An exciton on an ionized donor: a moment bootstrap for the energy, and which identities to add

Particles 1 and 2 move with masses 1 and 50 and charges −1 and 1, around a fixed particle 3 of charge 1. The distances of 1 and 2 from 3 are a and b, and from each other u. Throughout, ∇² stands for Σ∇ᵢ²/mᵢ and ∇f·∇g for Σ∇ᵢf·∇ᵢg/mᵢ, summed over the moving particles. E is the ground-state energy. In units with ħ = 1, in which the Coulomb energy of unit charges at unit distance is 1,
  H = −∇²/2 + V, with V = −1/a + 1/b − 1/u.
A large variational calculation gives E ≈ −0.577 (computed), and the continuum starts at −0.5. The task is to prove a lower bound without a basis set.

The configurations are |a − b| ≤ u ≤ a + b. The cosines of the triangle's angles at 1, 2 and 3 are c₁ = (a² + u² − b²)/(2au), c₂ = (b² + u² − a²)/(2bu) and c = (a² + b² − u²)/(2ab). The lowest state is unique and has no nodes, so it is a function of a, b and u. With Δ = ∇²,
  |∇a|² = 1, |∇b|² = 1/50, |∇u|² = 51/50, ∇a·∇b = 0, ∇a·∇u = c₁, ∇b·∇u = c₂/50, Δa = 2/a, Δb = 1/(25b), Δu = 51/(25u).

Let ψ be the lowest state, ⟨X⟩ the mean of X with weight |ψ|², and g = ∇ ln ψ. For any function f, ⟨f(H − E)⟩ = 0, which after integrating by parts reads
  ⟨f|g|²/2 + f(V − E) − Δf/4⟩ = 0.
For any vector field Y, integrating by parts gives
  ⟨Y·g + div Y/2⟩ = 0,
where div(h∇v) = ∇h·∇v + hΔv. Here Y and ∇f must stay bounded near the charges, have no jumps, and grow at most like a power, so that no boundary term is left. The bootstrap keeps a few of these identities, forgets that they come from a wave function, and allows any probability distribution of the configuration and of g that satisfies them. The bound is the lowest energy of any allowed distribution. An identity that this distribution already satisfies can't improve it alone. One that it violates may not either, if other distributions tie with it. To prove a bound, add the identities with multipliers, so that f and Y become sums, and κ multiplies the virial theorem, ⟨|g|²/2 − V′/2⟩ = 0, where V′ is the derivative of V with respect to a dilation, which multiplies each term by its degree in length. Completing the square in g gives
  ⟨f(V − E) − κV′/2 − Δf/4 + div Y/2 − |Y|²/(2(f + κ))⟩ ≤ 0, provided that f ≥ 0 and f + κ ≥ 0.
So if the function in these brackets is nowhere negative with E₀ in place of E, then (E − E₀)⟨f⟩ ≥ 0, and E ≥ E₀. “Proved” means that this was verified rigorously for all configurations by Bernstein subdivision. Proved bounds are rounded down, and the gaps and their percentages come from the bounds and E as printed. Limits are for ε → 0⁺, and a vanishing probability can still add to a mean that is large there. The distributions are rounded, so they meet even the kept identities only to within about 3% of their terms.

Each round scans a list of 31 simple identities for single additions, taking each f with its matching Y. It also looks for groups, by adding all the identities up to some degree and, if they gain, dropping the least useful in turn. It sets aside additions that gain too little, are numerically doubtful, or would bring more than 8 new identities or 20 in all. Of the rest it keeps the one with the largest estimate of ln(old gap/new gap)/(n + 1), even if another has a better bound. Here n is the number of identities added, and the gap is to the computed E. Any other additions shown are picked afterwards, and only if their bounds are worse and don't nearly tie. The tests on the distributions also come afterwards, and play no part in the choice.

Start with (1), (2), (3) and (4):
  (1) f = 1: ⟨|g|²⟩/2 − ⟨1/a⟩ + ⟨1/b⟩ − ⟨1/u⟩ − E = 0.
  (2) Y = ∇a: ⟨∇a·g⟩ + ⟨1/a⟩ = 0.
  (3) Y = ∇b: ⟨∇b·g⟩ + ⟨1/b⟩/50 = 0.
  (4) Y = ∇u: ⟨∇u·g⟩ + 51⟨1/u⟩/50 = 0.
With f = 1 and Y = ∇a + 0.981∇u, E ≥ −1.98 is proved, which leaves a gap of 1.4 to the computed E.
The allowed distribution with the lowest energy is about this one (computed), which no wave function has:
  probability 0.5 at a = 2, b = 1/ε, u = 1/ε + 2 (particle 2 far away, in line on opposite sides of 3), with g = −∇a − 0.981∇u
  probability 0.5 at a = 1/ε + 2, b = 1/ε, u = 2 (both far away, in line on the same side of 3), with g = −∇a − 0.981∇u
  probability 1.7ε at a = ε, b = 2 + ε, u = 2 (particle 1 at 3, in line on the same side of 3), with g = −∇a − 0.981∇u
  probability 1.7ε at a = 2 + ε, b = 2, u = ε (particles 1 and 2 together), with g = −∇a − 0.981∇u

Round 1. Some of the candidate identities, tested on this distribution with E = −1.98:
  (5) The virial theorem, from ⟨[H, G]⟩ = 0 for the generator G of dilations: ⟨|g|²⟩/2 − ⟨1/a⟩/2 + ⟨1/b⟩/2 − ⟨1/u⟩/2 = 0.
    Here the left side is 1.97 − 0.98 + 0 − 0.98 ≈ 0.01.
  (6) f = b: ⟨b|g|²⟩/2 − ⟨1/b⟩/100 + 1 − ⟨b/a⟩ − ⟨b/u⟩ − E⟨b⟩ = 0.
    Here the left side tends to +∞.
  (7) Y = b∇a: ⟨b∇a·g⟩ + ⟨b/a⟩ = 0.
    Here the left side tends to −∞.
  (8) f = a: ⟨a|g|²⟩/2 − ⟨1/a⟩/2 − 1 + ⟨a/b⟩ − ⟨a/u⟩ − E⟨a⟩ = 0.
    Here the left side tends to +∞.
  (9) Y = a∇a: ⟨a∇a·g⟩ + 3/2 = 0.
    Here the left side tends to −∞.
  (10) Y = a∇u: ⟨a∇u·g⟩ + 51⟨a/u⟩/50 + ⟨c₁⟩/2 = 0.
    Here the left side tends to −∞.
Adding identities to those kept so far would give (computed):
  (5): no gain (meaning under about 1% of what is left to gain)
  (6), (7), (8), (9) and (10): E ≥ −0.80
Keep (6), (7), (8), (9) and (10). With f = 1 + 1.12a + 6b and Y = (5.1 − 6a + 6b)∇a − 0.2∇b + (1.2 + 7a)∇u, E ≥ −0.81 is proved, which leaves a gap of 0.23.

Round 2. Some of the candidate identities:
  (11) f = u²: ⟨u²|g|²⟩/2 − 153/100 − ⟨u²/a⟩ + ⟨u²/b⟩ − ⟨u⟩ − E⟨u²⟩ = 0.
  (12) Y = u²∇a: ⟨u²∇a·g⟩ + ⟨u²/a⟩ + ⟨uc₁⟩ = 0.
  (13) Y = u²∇b: ⟨u²∇b·g⟩ + ⟨u²/b⟩/50 + ⟨uc₂⟩/50 = 0.
  (14) Y = u²∇u: ⟨u²∇u·g⟩ + 51⟨u⟩/25 = 0.
  (15) Y = b∇b: ⟨b∇b·g⟩ + 3/100 = 0.
  (16) Y = a∇b: ⟨a∇b·g⟩ + ⟨a/b⟩/50 = 0.
Adding identities to those kept so far would give (computed):
  (11), (12), (13) and (14): E ≥ −0.641
  (15): E ≥ −0.784
  (16): no gain
  (5): no gain
Keep (11), (12), (13) and (14). With f = 1 + 0.09a + 1.95b + 0.18u² and Y = (2.13 − 1.6a + 1.7b + 0.2u²)∇a + (1 + 0.1u²)∇b + (1.01 + 2a)∇u, E ≥ −0.644 is proved, which leaves a gap of 0.067.

Round 3. Some of the candidate identities:
  (17) f = bu: ⟨bu|g|²⟩/2 − 51⟨b/u⟩/100 − ⟨u/b⟩/100 − ⟨bu/a⟩ − ⟨b⟩ + ⟨u⟩ − ⟨c₂⟩/100 − E⟨bu⟩ = 0.
  (18) Y = bu∇a: ⟨bu∇a·g⟩ + ⟨bu/a⟩ + ⟨bc₁⟩/2 = 0.
  (19) Y = bu∇b: ⟨bu∇b·g⟩ + 3⟨u⟩/100 + ⟨bc₂⟩/100 = 0.
  (20) Y = bu∇u: ⟨bu∇u·g⟩ + 153⟨b⟩/100 + ⟨uc₂⟩/100 = 0.
  (21) f = ab: ⟨ab|g|²⟩/2 − ⟨a/b⟩/100 − ⟨b/a⟩/2 + ⟨a⟩ − ⟨ab/u⟩ − ⟨b⟩ − E⟨ab⟩ = 0.
  (22) Y = ab∇a: ⟨ab∇a·g⟩ + 3⟨b⟩/2 = 0.
  (23) Y = ab∇b: ⟨ab∇b·g⟩ + 3⟨a⟩/100 = 0.
  (24) Y = ab∇u: ⟨ab∇u·g⟩ + 51⟨ab/u⟩/50 + ⟨ac₂⟩/100 + ⟨bc₁⟩/2 = 0.
Adding identities to those kept so far would give (computed):
  (5): E ≥ −0.640
  (17), (18), (19) and (20): E ≥ −0.634
  (21), (22), (23) and (24): E ≥ −0.638
  (16): no gain
  (15): E ≥ −0.630
Keep (15). With f = 1 + 0.03a + 2.01b + 0.185u² and Y = (2.06 − 1.7a + 1.8b + 0.2u²)∇a + (−14 + 7b + 0.08u²)∇b + (1.03 + 2a + 0.007u²)∇u, E ≥ −0.632 is proved, which leaves a gap of 0.055.

Round 4. Some of the candidate identities:
  (25) f = b²: ⟨b²|g|²⟩/2 − 3/100 − ⟨b²/a⟩ − ⟨b²/u⟩ + ⟨b⟩ − E⟨b²⟩ = 0.
  (26) Y = b²∇a: ⟨b²∇a·g⟩ + ⟨b²/a⟩ = 0.
  (27) Y = b²∇b: ⟨b²∇b·g⟩ + ⟨b⟩/25 = 0.
  (28) Y = b²∇u: ⟨b²∇u·g⟩ + 51⟨b²/u⟩/50 + ⟨bc₂⟩/50 = 0.
  (29) Y = a²∇a: ⟨a²∇a·g⟩ + 2⟨a⟩ = 0.
  (30) Y = b∇u: ⟨b∇u·g⟩ + 51⟨b/u⟩/50 + ⟨c₂⟩/100 = 0.
Adding identities to those kept so far would give (computed):
  (5): E ≥ −0.630
  (25), (26), (27) and (28): E ≥ −0.629
  (18), (20), (25), (28) and (29): E ≥ −0.611
  (30): E ≥ −0.629
  (16): E ≥ −0.628
Keep (18), (20), (25), (28) and (29). Leaving one of them out would give, for example (computed):
  (18), (25), (28) and (29) alone: E ≥ −0.627
  (18), (20), (25) and (28) alone: E ≥ −0.614
With f = 1 + 0.22a + 1.7b + 0.408b² + 0.04u² and Y = (1.87 − 1.3a + 1.63b − 0.046a² + 0.48bu − 0.03u²)∇a + (−18 + 9b + 0.1u²)∇b + (0.981 + 2a + 0.4b² − 0.4bu + 0.04u²)∇u, E ≥ −0.612 is proved, which leaves a gap of 0.035.
One more round was tried, but did not end in a better proved bound.

With 19 identities, the gap is 2.5% of the first one, and 45% of the binding energy.